# A lower bound from separate bonds, with squares for the couplings between them: 4 electrons in 4 orbitals of the molecule [O]=[Ge]=[O]

The molecule GeO₂ (SMILES [O]=[Ge]=[O], with its heavy atoms numbered from the left). Bond lengths in Å: O1–Ge 1.57. We keep 4 electrons in 4 atom-centred combinations of RHF/def2-SVP orbitals, and freeze the other 44. They are 1 = sp(O1→Ge), 2 = sp(Ge→O1), 3 = p(O1), 4 = p(Ge). Only the Coulomb integrals (pp|qq) and the larger exchange integrals (pq|pq) are kept, and the mean field of the others is included in h.

H = Σ h_pq E_pq + ½ Σ (pq|rs) (E_pq E_rs − δ_qr E_ps), where E_pq = a†_p↑ a_q↑ + a†_p↓ a_q↓. It is defined by these rounded integrals, in units of 10 millihartree, with h_pq = h_qp and (pq|rs) = (qp|rs) = (rs|pq). Any others are zero.
h11 = −283, h22 = −161, h33 = −239, h44 = −111, h12 = −44, h34 = −12
(11|11) = 100, (11|22) = 45, (11|33) = 75, (11|44) = 30, (22|22) = 46, (22|33) = 39, (22|44) = 35, (33|33) = 77, (33|44) = 28, (44|44) = 36
(13|13) = 8, (24|24) = 5

Proved bounds are rounded outwards, the gaps between them come from the printed numbers, and a number after “at most” is rounded up. Means, estimates and other approximate numbers below are rounded one at a time, so a list of them can miss its exact total in the last digit, and one that shows as zero may just be small. The bounds and gains that are used to compare choices come from unrounded coefficients, so a proof with rounded ones can differ from them. Choices that are combined are tuned again together, so their gains do not simply add.

The aim is to bound the lowest energy E of 4 electrons from below, while solving nothing larger than two orbitals. Write E12 for E_pq with p = 1 and q = 2, n1 = E11, T12 = E12 + E21, d1 = n1 (n1 − 1)/2 for double occupation, and |X|² = X†X.

An exchange integral K = (pq|pq) contributes −½ K n_p n_q − 2K S_p·S_q + K P_pq to H, where S_p is the spin in orbital p and P_pq = (E_pq² + E_qp²)/2 moves a pair. Between fragments, count its first term as part of the Coulomb repulsion.

## Choosing the fragments

Keep together pairs of orbitals that form bonds in the Hartree–Fock state, and give each fragment the number of electrons that it has there, rounded:
A: orbitals 1 and 2, joined by h12 = −44, with two electrons
B: orbitals 3 and 4, joined by h34 = −12, with two electrons
Solving each bond in the mean field of the rest gives occupations near m = (1.3, 0.7, 1.7, 0.3). The potential that these put on each orbital from the other fragments is (129.7, 76.05, 119.6, 61.75). Measure each fragment's excess of electrons Q, and each bond's dipole D, from them:
QA = n1 + n2 − 2, QB = n3 + n4 − 2
DA = (n1 − n2)/2 − 0.3, DB = (n3 − n4)/2 − 0.7

Then, with the mean field's double counting as the constant,
H = −221.845 + HA + HB + W − 16 S1·S3 + 8 P13 − 10 S2·S4 + 5 P24
HA = −153.3 n1 − 84.95 n2 + 100 d1 + 46 d2 + 45 n1 n2 − 44 T12
HB = −119.4 n3 − 49.25 n4 + 77 d3 + 36 d4 + 28 n3 n4 − 12 T34
W = 43.125 QA QB + 23.75 QA DB + 14.75 QB DA + 34.5 DA DB

## A trial state

Each bond's lowest singlet comes from a 3 × 3 matrix. With the electrons created in the order of their orbitals, up before down, the fragments' states are close to
φA = 50|20⟩ + 39|↑↓⟩ − 39|↓↑⟩ + 23|02⟩, with ⟨HA⟩ ≈ −275.24 and ⟨DA²⟩ ≈ 0.39
φB = 50|20⟩ + 21|↑↓⟩ − 21|↓↑⟩ + 5|02⟩, with ⟨HB⟩ ≈ −171.87 and ⟨DB²⟩ ≈ 0.21
From the unrounded means, their product Φ has an energy of about −668.93. Mixing in a little of what the couplings do to it, in amounts that are tuned numerically with the whole of H, gives
ψ = (1 − 0.2 DA DB) Φ
and summing exactly over its determinants shows that E ≤ −669.59.

## A first bound

Each P_pq − 2 S_p·S_q is at least −1, as its two parts act on different occupations, so the exchange contributes at least −13. W has only cross terms, and since 2xy ≥ −x² − y², it becomes a sum of squares once enough of each Q² and D² is added. What is added is subtracted from that fragment's Hamiltonian. The amounts are tuned numerically. A Q² costs nothing so long as the fragment still prefers its own number of electrons, but a D² costs its mean value, so the tuning keeps those small.

Completing squares exactly, with the last Q eliminated, confirms that
W + 46.3 QA² + 27 QB² + 21.4 DA² + 25.5 DB² ≥ 0.
Subtract from each fragment's Hamiltonian all the terms that were added for it to complete squares, and also μQ, with μ = −27, which changes nothing as the Q add up to zero. Its lowest levels with each number of electrons, rounded down, are then these.

| fragment | 0 | 1 | 2 | 3 | 4 |
| --- | --- | --- | --- | --- | --- |
| A | −241.13 | −251.73 | −284.14 | −264.96 | −283.63 |
| B | −174.50 | −178.19 | −179.08 | −171.79 | −178.80 |

Adding the lowest of each gives E ≥ −221.845 − 13 − 284.14 − 179.08 = −698.065.

The lower bound is at most 28.48 below the upper bound. Evaluating each nonnegative part in ψ shows where that slack lies.

| part | slack |
| --- | --- |
| the bound on the exchange | 13.00 |
| the quadratic form | 12.88 |
| fragment A, above its lowest level | 0.77 |
| fragment B, above its lowest level | 1.82 |
| rounding of the total and of the rows above | 0.01 |

## What to improve

The couplings lower the energy from Φ to ψ by only about 0.66, as they act at second order, while this bound pays for them at first order. The cure is to use squares whose large part gives zero on Φ.

With the best coefficients, better squares would gain this much (computed, not proved).

| better squares for | gain |
| --- | --- |
| the exchange | 8.59 |
| the dipoles | 13.14 |

Treat the exchange and the dipoles. Together they could gain about 23.63.

Besides rounding, two things can make a proof fall short: its tuning leaves safety margins, and it doesn't split a coupling between two fragments if either unrounded part would be under a fifth of it.

## Squares for the exchange

The spin S_p of one orbital in a bond turns the bond's singlet into its triplet. So does the anti-Hermitian spin current S_pq − S_qp, where S_pq = ½ a_p† σ a_q with σ the Pauli matrices. A combination Y of the two annihilates the singlet if, apart from its sign, the current's coefficient is the covalent amplitude divided by the sum of the ionic ones. Rounding that gives
Y1 = S1 − 0.53(S12 − S21)
Y2 = S2 + 0.53(S12 − S21)

For a spin S_r in another fragment, summing over components, |α Y_p + ½ τ S_r|²/α = τ S_p·S_r + α |Y_p|² + (τ²/4α) S_r², and α can grow until an excited level of p's fragment comes down to its ground state. With tuned values, and rounding up,
−16 S1·S3 + 33.5|Y1|² + 1.92 S3² ≥ 0
−10 S2·S4 + 23|Y2|² + 1.09 S4² ≥ 0

Removing a pair from orbital p, with b_p = a_p↓ a_p↑, either starts from Q > 0 in its fragment or ends at Q < −1. With brackets for the projectors on these, and e_p = 1 − n_p + d_p for an empty orbital, the squares |α b_p [Q > 0] + τ b_q|²/α + |α′ b_p† [Q < −1] + τ b_q†|²/α′ give, after rounding up,
3 P13 + 15 d1 [QA > 0] + 0.6 d3 + 3.67 e1 [QA < −1] + 2.46 e3 ≥ 0
5 P13 + 22 d3 [QB > 0] + 1.14 d1 + 20 e3 [QB < −1] + 1.25 e1 ≥ 0
5 P24 + 3.81 d2 [QA > 0] + 6.57 d4 + 47 e2 [QA < −1] + 0.54 e4 ≥ 0

## Squares for the dispersion

Give half of each product of two dipoles to each of its bonds. The terms of W with a dipole are then Σ D V, where the fields are
VA = 14.75 QB + 17.25 DB
VB = 23.75 QA + 17.25 DA
D doesn't vanish on a bond's state φ, but the anti-Hermitian current E_pq − E_qp excites φ in nearly the same way. So R = D + y (E_pq − E_qp) nearly annihilates it, when y minimizes the length of Rφ:
RA = DA − 0.42(E12 − E21), with ⟨|RA|²⟩ ≈ 0.002 in φA
RB = DB − 0.3(E34 − E43), with ⟨|RB|²⟩ ≈ 0.007 in φB
The current drops out of the cross term of the square w |R + V/2w|² = w |R|² + D V + V²/4w, because it commutes with V. That replaces D V by −V²/4w, a polarization energy, and subtracts w |R|² from the bond's Hamiltonian. So w can grow until that brings one of the bond's other levels down to φ. Tuning all the coefficients together gives w = 41.7 for A and w = 26.4 for B. What is left of W is its terms with two Q, which we call W′.

## The improved bound

Completing squares exactly, with the last Q eliminated, confirms that
W′ − VA²/166.8 − VB²/105.6 + 40.1 QA² + 19 QB² + 5 DA² + 3 DB² ≥ 0.
Subtract from each fragment's Hamiltonian all the terms that were added for it to complete squares, and also μQ, with μ = −30, which changes nothing as the Q add up to zero. Its lowest levels with each number of electrons, rounded down, are then these.

| fragment | 0 | 1 | 2 | 3 | 4 |
| --- | --- | --- | --- | --- | --- |
| A | −276.53 | −270.00 | −278.01 | −276.90 | −275.06 |
| B | −173.41 | −174.53 | −174.63 | −173.75 | −171.88 |

Adding the lowest of each gives E ≥ −221.845 − 278.01 − 174.63 = −674.485.

The lower bound is at most 4.90 below the upper bound. Evaluating each nonnegative part in ψ shows where that slack lies.

| part | slack |
| --- | --- |
| the squares for S1·S3 | 0.39 |
| the squares for P13 | 1.04 |
| the squares for S2·S4 | 0.22 |
| the squares for P24 | 0.45 |
| the square with RA | 0.13 |
| the square with RB | 0.85 |
| the quadratic form | 1.13 |
| fragment A, above its lowest level | 0.23 |
| fragment B, above its lowest level | 0.45 |
| rounding of the total and of the rows above | 0.01 |

## Result

So, rounding outwards, −674.49 ≤ E ≤ −669.59 is proved for this Hamiltonian. The window is 4.90 wide (about 49 millihartree). Diagonalizing in floating point gives E ≈ −669.84, which isn't part of the proof.

# The same method for 7 electrons in 6 orbitals of the radical [N]=C[SiH3]

The radical CH₄NSi (SMILES [N]=C[SiH3]). Its heavy atoms lie in the xy plane. Bond lengths in Å: N–C 1.21; C–Si 1.95. We keep 7 electrons in 6 atom-centred combinations of ROHF/6-31G* orbitals of the doublet, and freeze the other 24. They are 1 = sp(N), 2 = sp(C→Si), 3 = sp(Si→C), 4 = pz(N), 5 = pz(C), 6 = p(N). Only the Coulomb integrals (pp|qq) and the larger exchange integrals (pq|pq) are kept, and the mean field of the others is included in h. Off-diagonal elements of h that are smaller than 20 millihartree are dropped.

H = Σ h_pq E_pq + ½ Σ (pq|rs) (E_pq E_rs − δ_qr E_ps), where E_pq = a†_p↑ a_q↑ + a†_p↓ a_q↓. It is defined by these rounded integrals, in units of 5 millihartree, with h_pq = h_qp and (pq|rs) = (qp|rs) = (rs|pq). Any others are zero.
h11 = −686, h22 = −561, h33 = −350, h44 = −652, h55 = −533, h66 = −638, h12 = 7, h13 = −5, h23 = −53, h26 = −27, h45 = −37
(11|11) = 153, (11|22) = 57, (11|33) = 38, (11|44) = 130, (11|55) = 62, (11|66) = 123, (22|22) = 151, (22|33) = 76, (22|44) = 67, (22|55) = 116, (22|66) = 67, (33|33) = 89, (33|44) = 42, (33|55) = 60, (33|66) = 43, (44|44) = 146, (44|55) = 74, (44|66) = 124, (55|55) = 124, (55|66) = 72, (66|66) = 130
(14|14) = 19, (16|16) = 17, (25|25) = 12, (46|46) = 7

The aim is to bound the lowest energy E of 7 electrons from below, while solving nothing larger than two orbitals.

## Choosing the fragments

Keep together pairs of orbitals that form bonds in the Hartree–Fock state, and give each fragment the number of electrons that it has there, rounded:
A: orbital 1, with two electrons
B: orbitals 2 and 3, joined by h23 = −53, with two electrons
C: orbitals 4 and 5, joined by h45 = −37, with two electrons
F: orbital 6, with one electron
Solving each bond in the mean field of the rest gives occupations near m = (2, 1.3, 0.7, 1.1, 0.9, 1). The potential that these put on each orbital from the other fragments is (403.55, 353.7, 219.2, 478, 381, 543.55). Measure each fragment's excess of electrons Q, and each bond's dipole D, from them:
QA = n1 − 2, QB = n2 + n3 − 2, QC = n4 + n5 − 2, QF = n6 − 1
DB = (n2 − n3)/2 − 0.3, DC = (n4 − n5)/2 − 0.1

Then, with the mean field's double counting as the constant,
H = −1416.3 + HA + HB + HC + HF + W + 7 T12 − 5 T13 − 27 T26 − 38 S1·S4 + 19 P14 − 34 S1·S6 + 17 P16 − 24 S2·S5 + 12 P25 − 14 S4·S6 + 7 P46
HA = −282.45 n1 + 153 d1
HB = −207.3 n2 − 130.8 n3 + 151 d2 + 89 d3 + 76 n2 n3 − 53 T23
HC = −174 n4 − 152 n5 + 146 d4 + 124 d5 + 74 n4 n5 − 37 T45
HF = −94.45 n6 + 130 d6
W = 47.5 QA QB + 91.25 QA QC + 114.5 QA QF + 19 QA DB + 58.5 QA DC + 69.75 QB QC + 55 QB QF − 30.5 QB DC + 96.25 QC QF + 37.5 QC DB + 24 QF DB + 48.5 QF DC − 25 DB DC

## A trial state

Each bond's lowest singlet comes from a 3 × 3 matrix. With the electrons created in the order of their orbitals, up before down, the fragments' states are close to
φA = |2⟩, with ⟨HA⟩ ≈ −411.90
φB = 50|20⟩ + 43|↑↓⟩ − 43|↓↑⟩ + 25|02⟩, with ⟨HB⟩ ≈ −354.66 and ⟨DB²⟩ ≈ 0.38
φC = 37|20⟩ + 50|↑↓⟩ − 50|↓↑⟩ + 31|02⟩, with ⟨HC⟩ ≈ −301.87 and ⟨DC²⟩ ≈ 0.32
φF = |↑⟩, with ⟨HF⟩ ≈ −94.45
From the unrounded means, their product Φ has an energy of about −2579.21. Mixing in a little of what the couplings do to it, in amounts that are tuned numerically with the whole of H, gives
ψ = (1 + 0.09 DB DC − 0.03 E21 + 0.11 E26 + 0.04 E31 − 0.08 E36 + 0.15 E62 + 0.12 E63) Φ
and summing exactly over its determinants shows that E ≤ −2586.88.

## A first bound

Each T lies between −2 and 2, so the hops between fragments contribute at least −78. Each P_pq − 2 S_p·S_q is at least −1, as its two parts act on different occupations, so the exchange contributes at least −55.

Completing squares exactly, with the last Q eliminated, confirms that
W + 87.5 QA² + 71.1 QB² + 63.6 QC² + 64.2 QF² + 19.1 DB² + 40 DC² ≥ 0.
Subtract from each fragment's Hamiltonian all the terms that were added for it to complete squares, and also μQ, with μ = −29, which changes nothing as the Q add up to zero. Its lowest levels with each number of electrons, rounded down, are then these.

| fragment | 0 | 1 | 2 | 3 | 4 |
| --- | --- | --- | --- | --- | --- |
| A | −408.00 | −398.95 | −411.90 | none | none |
| B | −344.12 | −337.83 | −362.35 | −336.77 | −360.32 |
| C | −312.80 | −303.66 | −316.69 | −288.22 | −282.80 |
| F | −93.20 | −94.45 | −94.10 | none | none |

Adding the lowest of each gives E ≥ −1416.3 − 78 − 55 − 411.9 − 362.35 − 316.69 − 94.45 = −2734.69.

The lower bound is at most 147.81 below the upper bound.

| part | slack |
| --- | --- |
| the bound on the hops | 64.74 |
| the bound on the exchange | 55.00 |
| the quadratic form | 23.80 |
| fragment A, above its lowest level | 0.06 |
| fragment B, above its lowest level | 1.95 |
| fragment C, above its lowest level | 2.22 |
| fragment F, above its lowest level | 0.03 |
| rounding of the total and of the rows above | 0.01 |

## What to improve

The couplings lower the energy from Φ to ψ by only about 7.67, as they act at second order, while this bound pays for them at first order.

For the hops, it may help to use each bond's bonding and antibonding orbitals, which are nearly full and nearly empty unless the bond is stretched. Name them after the bond, with a star for antibonding. Before normalizing, simple ones are
B = (4, 3) and B* = (3, −4) on orbitals 2 and 3, with ⟨nB*⟩ ≈ 0.02 in φB
C = (1, 1) and C* = (1, −1) on orbitals 4 and 5, with ⟨nC*⟩ ≈ 0.07 in φC
Between the normalized orbitals, the hops are
2.6 T(1, B) + 8.2 T(1, B*) − 21.6 T(B, 6) − 16.2 T(B*, 6)

With the best coefficients, better squares would gain this much (computed, not proved).

| better squares for | gain |
| --- | --- |
| the hops as they stand | 28.48 |
| the hops in terms of bonding and antibonding orbitals | −2.89 |
| the exchange | 38.43 |
| the dipoles | 20.94 |

Combined with the exchange and the dipoles, the two ways of treating the hops would gain about 89.52 and 57.46 in all, when tuned together. Treat the hops as they stand, the exchange and the dipoles.

## Squares for the charge transfer

Let [Q > 0] and [Q < 0] project on too many and too few electrons in the fragment of orbital p. Removing an electron from p either starts from Q > 0 or ends at Q < 0, so, summing over spin,
|α a_p [Q > 0] + τ a_q|²/α + |α′ a_p† [Q < 0] − τ a_q†|²/α′ = τ T_pq + α n_p [Q > 0] + (τ²/α) n_q + α′ (2 − n_p) [Q < 0] + (τ²/α′)(2 − n_q).
The terms with α and α′ act only on ionized fragments, whose levels have room to come down. A hop's coefficient can be split into a part τ for each of its ends, to use the room in both fragments. With tuned values, and rounding up,
7 T12 + 8.85(2 − n1) [QA < 0] + 5.54(2 − n2) ≥ 0
−5 T13 + 6.9(2 − n1) [QA < 0] + 3.63(2 − n3) ≥ 0
−27 T26 + 33.3 n2 [QB > 0] + 21.9 n6 + 44.5(2 − n2) [QB < 0] + 16.39(2 − n6) ≥ 0

## Squares for the exchange

The spin S_p of one orbital in a bond turns the bond's singlet into its triplet. So does the anti-Hermitian spin current S_pq − S_qp, where S_pq = ½ a_p† σ a_q with σ the Pauli matrices. A combination Y of the two annihilates the singlet if, apart from its sign, the current's coefficient is the covalent amplitude divided by the sum of the ionic ones. Rounding that gives
Y2 = S2 − 0.57(S23 − S32)
Y4 = S4 − 0.74(S45 − S54)

The spin of a filled or empty orbital gives zero on Φ as it is, so there Y_p = S_p. With tuned values, and rounding up,
−38 S1·S4 + 17.97|Y4|² + 20.1 S1² ≥ 0
−34 S1·S6 + 23.9 S1² + 12.1 S6² ≥ 0
−24 S2·S5 + 18.4|Y2|² + 7.83 S5² ≥ 0
−14 S4·S6 + 9.26|Y4|² + 5.3 S6² ≥ 0

Removing a pair from orbital p, with b_p = a_p↓ a_p↑, either starts from Q > 0 in its fragment or ends at Q < −1. With brackets for the projectors on these, and e_p = 1 − n_p + d_p for an empty orbital, the squares |α b_p [Q > 0] + τ b_q|²/α + |α′ b_p† [Q < −1] + τ b_q†|²/α′ give
19 P14 + 89.2 e1 [QA < −1] + 4.05 e4 ≥ 0
17 P16 + 15.8 e1 [QA < −1] + 18.3 e6 ≥ 0
5 P25 + 7.95 d2 [QB > 0] + 3.15 d5 + 87 e2 [QB < −1] + 0.29 e5 ≥ 0
7 P25 + 6.9 d5 [QC > 0] + 7.11 d2 + 35 e5 [QC < −1] + 1.4 e2 ≥ 0
7 P46 + 35 d4 [QC > 0] + 1.4 d6 + 8.22 e4 [QC < −1] + 5.97 e6 ≥ 0

## Squares for the dispersion

The terms of W with a dipole are then Σ D V, where the fields are
VB = 19 QA + 37.5 QC + 24 QF − 12.5 DC
VC = 58.5 QA − 30.5 QB + 48.5 QF − 12.5 DB
D doesn't vanish on a bond's state φ, but the anti-Hermitian current E_pq − E_qp excites φ in nearly the same way. So R = D + y (E_pq − E_qp) nearly annihilates it, when y minimizes the length of Rφ:
RB = DB − 0.4(E23 − E32), with ⟨|RB|²⟩ ≈ 0.003 in φB
RC = DC − 0.34(E45 − E54), with ⟨|RC|²⟩ ≈ 0.002 in φC
Tuning all the coefficients together gives w = 65.7 for B and w = 63.1 for C.

## The improved bound

Completing squares exactly, with the last Q eliminated, confirms that
W′ − VB²/262.8 − VC²/252.4 + 56.3 QA² + 28.8 QB² + 52.6 QC² + 64.4 QF² + 5.4 DB² + 2.4 DC² ≥ 0.
Subtract from each fragment's Hamiltonian all the terms that were added for it to complete squares, and also μQ, with μ = −24, which changes nothing as the Q add up to zero. Its lowest levels with each number of electrons, rounded down, are then these.

| fragment | 0 | 1 | 2 | 3 | 4 |
| --- | --- | --- | --- | --- | --- |
| A | −409.70 | −411.50 | −411.90 | none | none |
| B | −365.34 | −367.98 | −368.47 | −367.08 | −287.46 |
| C | −306.62 | −300.28 | −308.68 | −307.20 | −294.11 |
| F | −145.45 | −145.79 | −144.50 | none | none |

Adding the lowest of each gives E ≥ −1416.3 − 411.9 − 368.47 − 308.68 − 145.79 = −2651.14.

The lower bound is at most 64.26 below the upper bound.

| part | slack |
| --- | --- |
| the squares for T12 | 3.36 |
| the squares for T13 | 3.90 |
| the squares for T26 | 29.89 |
| the squares for S1·S4 | 0.07 |
| the squares for P14 | 0.53 |
| the squares for S1·S6 | 8.70 |
| the squares for P16 | 0.29 |
| the squares for S2·S5 | 4.24 |
| the squares for P25 | 3.26 |
| the squares for S4·S6 | 3.78 |
| the squares for P46 | 0.14 |
| the square with RB | 0.36 |
| the square with RC | 1.57 |
| the quadratic form | 2.95 |
| fragment A, above its lowest level | 0.00 |
| fragment B, above its lowest level | 0.25 |
| fragment C, above its lowest level | 0.89 |
| fragment F, above its lowest level | 0.05 |
| rounding of the total and of the rows above | 0.03 |

## Result

So −2651.14 ≤ E ≤ −2586.88 is proved for this Hamiltonian. The window is 64.26 wide (about 321 millihartree). Diagonalizing in floating point gives E ≈ −2589.41, which isn't part of the proof.